Uncertainty principles compared for a quadratic-plus-cubic potential in four dimensions

(a) A particle in four dimensions has H = −∇² + V with V = r³/2 − r² (ħ²/2m = 1). E₀ is its lowest energy. Find which inequalities for the kinetic energy T bound E₀, and how well.
(b) E₀ is its lowest energy with angular momentum ℓ = 2. The rest is as in (a).
(c) E₀ is its lowest energy with angular momentum ℓ = 3. The rest is as in (a).

Bounds are rounded outwards (lower ones down, upper ones up). Gaps and percentages come from the rounded numbers as printed.

(a) The ground state has no node, so work among radial states. Here ∇²ψ = ψ″ + 3ψ′/r, with weight r³.

The radial field r^q has divergence (q + 3)r^(q − 1), so Cauchy–Schwarz gives 4T⟨r^(2q)⟩ ≥ (q + 3)²⟨r^(q − 1)⟩². The power means ⟨r^k⟩^(1/k) grow with k.

Hardy, q = −1. T ≥ ⟨1/r²⟩, so H ≥ U = r³/2 − r² + 1/r², and
  r²(U + 7/50) = r⁵/2 − r⁴ + 7r²/50 + 1 = r(r − 31/20)²(r²/2 + 11r/20 + 403/800) + (1521/4000)(r − 8/5)² + 2093r/320000 + 83/3125 ≥ 0
gives E₀ ≥ −7/50 = −0.14.

Coulomb, q = 0. With s = 1/⟨1/r⟩, T ≥ 9/(4s²). But ⟨r²⟩ ≥ s² points the wrong way for −r², so the minimum of s³/2 − s² + 9/(4s²), about 0.3450, is not shown to be a bound.

Heisenberg, q = 1. With s = √⟨r²⟩, T ≥ 4/s², while ⟨r³⟩ ≥ s³ and ⟨r²⟩ = s². So ⟨H⟩ ≥ F = s³/2 − s² + 4/s², and
  s²(F − 9/10) = s⁵/2 − s⁴ − 9s²/10 + 4 = s(s − 9/5)²(s²/2 + 4s/5 + 63/50) + (261/250)(s − 567/290)² + 6599/725000 ≥ 0
gives E₀ ≥ 9/10 = 0.9.

Upper bound. The mean energy of any trial state is at least E₀. The state ψ = e^(−a²r²/2) has ⟨rⁿ⁺²⟩/⟨rⁿ⟩ = (n + 4)/(2a²) and ⟨r⟩ = 3√π/(4a), and kinetic energy 2a². So ⟨H⟩ = 2a² + 15√π/(16a³) − 2/a², which has a minimum near a = 0.837, and a = 4/5 gives E₀ ≤ 32/25 + 1875√π/1024 − 25/8 < 1.401.

So 0.900 ≤ E₀ ≤ 1.401, a gap of 26% of the zero-point energy (1.92). Numerically (uncertified) E₀ ≈ 1.3291. On the same scale the lower bounds −0.140 and 0.900 miss it by 77% and 22%, and the upper by 3.7%.

(b) Writing ψ = r²Yf(r), with Y a spherical harmonic, makes f a radial function in 8 dimensions, with ∇²f = f″ + 7f′/r and weight r⁷.

The radial field r^q has divergence (q + 7)r^(q − 1), so Cauchy–Schwarz gives 4T⟨r^(2q)⟩ ≥ (q + 7)²⟨r^(q − 1)⟩².

Hardy, q = −1. T ≥ 9⟨1/r²⟩, so H ≥ U = r³/2 − r² + 9/r², and
  r²(U − 11/5) = r⁵/2 − r⁴ − 11r²/5 + 9 = (r − 2)²(r³/2 + r² + 2r + 1) + (4/5)(r − 5/2)² ≥ 0
gives E₀ ≥ 11/5 = 2.2.

Coulomb, q = 0. With s = 1/⟨1/r⟩, T ≥ 49/(4s²). But ⟨r²⟩ ≥ s² points the wrong way for −r², so the minimum of s³/2 − s² + 49/(4s²), about 2.995, is not shown to be a bound.

Heisenberg, q = 1. With s = √⟨r²⟩, T ≥ 16/s², while ⟨r³⟩ ≥ s³ and ⟨r²⟩ = s². So ⟨H⟩ ≥ F = s³/2 − s² + 16/s², and
  s²(F − 94/25) = s⁵/2 − s⁴ − 94s²/25 + 16 = (s − 11/5)²(s³/2 + 6s²/5 + 143s/50 + 252/125) + (s − 1243/500)² + 15591/250000 ≥ 0
gives E₀ ≥ 94/25 = 3.76.

Upper bound. The state f = e^(−a²r²/2) has ⟨rⁿ⁺²⟩/⟨rⁿ⟩ = (n + 8)/(2a²) and ⟨r⟩ = 35√π/(32a), and kinetic energy 4a². So ⟨H⟩ = 4a² + 315√π/(128a³) − 4/a², which has a minimum near a = 0.932, and a = 11/12 gives E₀ ≤ 121/36 + 8505√π/2662 − 576/121 < 4.264.

So 3.760 ≤ E₀ ≤ 4.264, a gap of 11% of the height above the bottom of the well (4.80). Numerically (uncertified) E₀ ≈ 4.2111. On the same scale the lower bounds 2.200 and 3.760 miss it by 42% and 9.4%, and the upper by 1.1%.

(c) Writing ψ = r³Yf(r), with Y a spherical harmonic, makes f a radial function in 10 dimensions, with ∇²f = f″ + 9f′/r and weight r⁹.

The radial field r^q has divergence (q + 9)r^(q − 1), so Cauchy–Schwarz gives 4T⟨r^(2q)⟩ ≥ (q + 9)²⟨r^(q − 1)⟩².

Hardy, q = −1. T ≥ 16⟨1/r²⟩, so H ≥ U = r³/2 − r² + 16/r², and
  r²(U − 94/25) = r⁵/2 − r⁴ − 94r²/25 + 16 = (r − 11/5)²(r³/2 + 6r²/5 + 143r/50 + 252/125) + (r − 1243/500)² + 15591/250000 ≥ 0
gives E₀ ≥ 94/25 = 3.76.

Coulomb, q = 0. With s = 1/⟨1/r⟩, T ≥ 81/(4s²). But ⟨r²⟩ ≥ s² points the wrong way for −r², so the minimum of s³/2 − s² + 81/(4s²), about 4.621, is not shown to be a bound.

Heisenberg, q = 1. With s = √⟨r²⟩, T ≥ 25/s², while ⟨r³⟩ ≥ s³ and ⟨r²⟩ = s². So ⟨H⟩ ≥ F = s³/2 − s² + 25/s², and
  s²(F − 65/12) = s⁵/2 − s⁴ − 65s²/12 + 25 = (s − 7/3)²(s³/2 + 4s²/3 + 7s/2 + 111/76) + (1127/513)(s − 39/14)² ≥ 0
gives E₀ ≥ 65/12 > 5.416.

Upper bound. The state f = e^(−a²r²/2) has ⟨rⁿ⁺²⟩/⟨rⁿ⟩ = (n + 10)/(2a²) and ⟨r⟩ = 315√π/(256a), and kinetic energy 5a². So ⟨H⟩ = 5a² + 3465√π/(1024a³) − 5/a², which has a minimum near a = 0.965, and a = 39/40 gives E₀ ≤ 1521/320 + 48125√π/13182 − 8000/1521 < 5.965.

So 5.416 ≤ E₀ ≤ 5.965, a gap of 8.4% of the height above the bottom of the well (6.51). Numerically (uncertified) E₀ ≈ 5.9159. On the same scale the lower bounds 3.760 and 5.416 miss it by 33% and 7.7%, and the upper by 0.75%.